Ground-state energy of soft matter in 6 dimensions with the flat-topped repulsion exp(−(r/1.22)⁶)

Identical classical particles lie in 6 dimensions at mean density 1, with the pair energy v(r) = exp(−(r/1.22)⁶). They may coincide. Bound e₀, the infimum of the energy per particle e over all periodic configurations, with any cell and any number of particles in it.

Bounds are rounded outwards (lower ones down, upper ones up). Unless stated otherwise, gaps come from the printed bounds.

Poisson summation gives, for any smooth and rapidly falling radial h,
e = [ĥ(0) − h(0)]/2 + ½ Σ n (v − h)(r) + ½ Σ m ĥ(k),
where n is the mean number of partners at distance r, m ≥ 0 is the Bragg intensity at |k| > 0 (1 for each reciprocal vector of a lattice), and transforms use exp(−2πik·x). The first term is Cohn and Kumar's bound if h ≤ v and ĥ ≥ 0. Numerically v̂(0) = 17.04, and v̂ dips to −0.26 at k = 0.96, so h = v isn't allowed. The E₆* crystal has its first Bragg shell at 1.290, and putting that at the dip would take (1.290/0.96)⁶ = 5.9 particles per site.

The best trial crystal from a wider scan, and four of its rivals, with each pair on a site costing v(0) = 1. Both v and e use the unrounded r, and e covers all shells, with the tail bounded.
crystal | per site | first three r (n) on other sites | v(r) | e, at most
E₆ | 4 | 1.626 (288), 2.299 (1080), 2.816 (2880) | 0.00369, <10⁻¹², <10⁻¹² | 2.031
E₆ | 5 | 1.688 (360), 2.387 (1350), 2.923 (3600) | 0.000908, <10⁻¹², <10⁻¹² | 2.164
E₆* | 4 | 1.594 (216), 1.953 (288), 2.521 (1728) | 0.00687, 5.0×10⁻⁸, <10⁻¹² | 2.242
E₆* | 5 | 1.655 (270), 2.027 (360), 2.616 (2160) | 0.00198, 7.5×10⁻¹⁰, <10⁻¹² | 2.268
D₆ | 5 | 1.648 (300), 2.33 (1260), 2.854 (2720) | 0.00232, <10⁻¹², <10⁻¹² | 2.349

A certificate of degree 3. With x = 0.6πr² and y = πk²/0.6, the transform takes x, x², x³ times e⁻ˣ to 3 − y, 12 − 8y + y², 60 − 60y + 15y² − y³ times 0.6^(−3) e⁻ʸ. So
h = (0.9971 + 0.1418x + 0.05742x² − 0.02121x³) e⁻ˣ has
ĥ = 0.6^(−3) (0.83894 + 0.67144y − 0.26073y² + 0.02121y³) e⁻ʸ.
Interval arithmetic proves h ≤ v and ĥ ≥ 0. It's nearly tight at r = 0 (v = 1.000, h = 0.9971), r = 1.65 (v = 0.002199, h = 0.002188) and k = 1.14 (ĥ = 9.2×10⁻⁵). With ĥ(0) = 3.8840 it gives e₀ ≥ 1.44.

Higher degrees, verified in the same way, with the best of five widths. Gaps are relative to the upper bound. The shells (uncertified) are the first with a weight over 0.001 in the relaxed optimum, the cheapest n, m ≥ 0 that obey Poisson's formula to that degree. No configuration need have them.
degree | x/πr² | r (n) | k (m) | lower bound | gap | seconds (for that width)
3 | 0.6 | 0 (2.14), 1.653 (378) | 1.137 (130) | 1.454 | 28% | 0.05
7 | 0.6 | 0 (2.76), 1.648 (337), 2.503 (2613) | 1.06 (89.8), 1.615 (724) | 1.762 | 13% | 0.05
15 | 0.6 | 0 (2.86), 1.648 (330), 2.438 (1863) | 1.05 (85.5), 1.554 (483) | 1.812 | 11% | 0.07
27 | 1 | 0 (2.87), 1.648 (330), 2.434 (1810) | 1.05 (85.3), 1.55 (468) | 1.815 | 11% | 0.2
41 | 1.5 | 0 (2.87), 1.648 (330), 2.433 (1808) | 1.05 (85.3), 1.55 (467) | 1.815 | 11% | 0.3
So 1.815 ≤ e₀ ≤ 2.031.

The gap, from unrounded values, shell by shell in the best trial state:
shell | n or m | share of gap
r = 0 | 3 | under 0.1%
r = 1.626 | 288 | 10.6%
r = 2.299 | 1080 | 14.4%
k = 1.004 | 54 | 19.6%
k = 1.23 | 72 | 48.0%
k = 1.588 | 432 | 1.2%
Farther shells supply 6.2%.

The last h also proves e₀ ≥ 2.315ρ − 0.5 at every density ρ. If no two particles are closer than r₀, h ≤ v is only needed beyond it, and degree 41 gives e ≥ 1.840 for r₀ = 0.1, e ≥ 1.916 for r₀ = 0.2 and e ≥ 2.054 for r₀ = 0.3. So no configuration that keeps all particles 0.3 apart can reach e₀.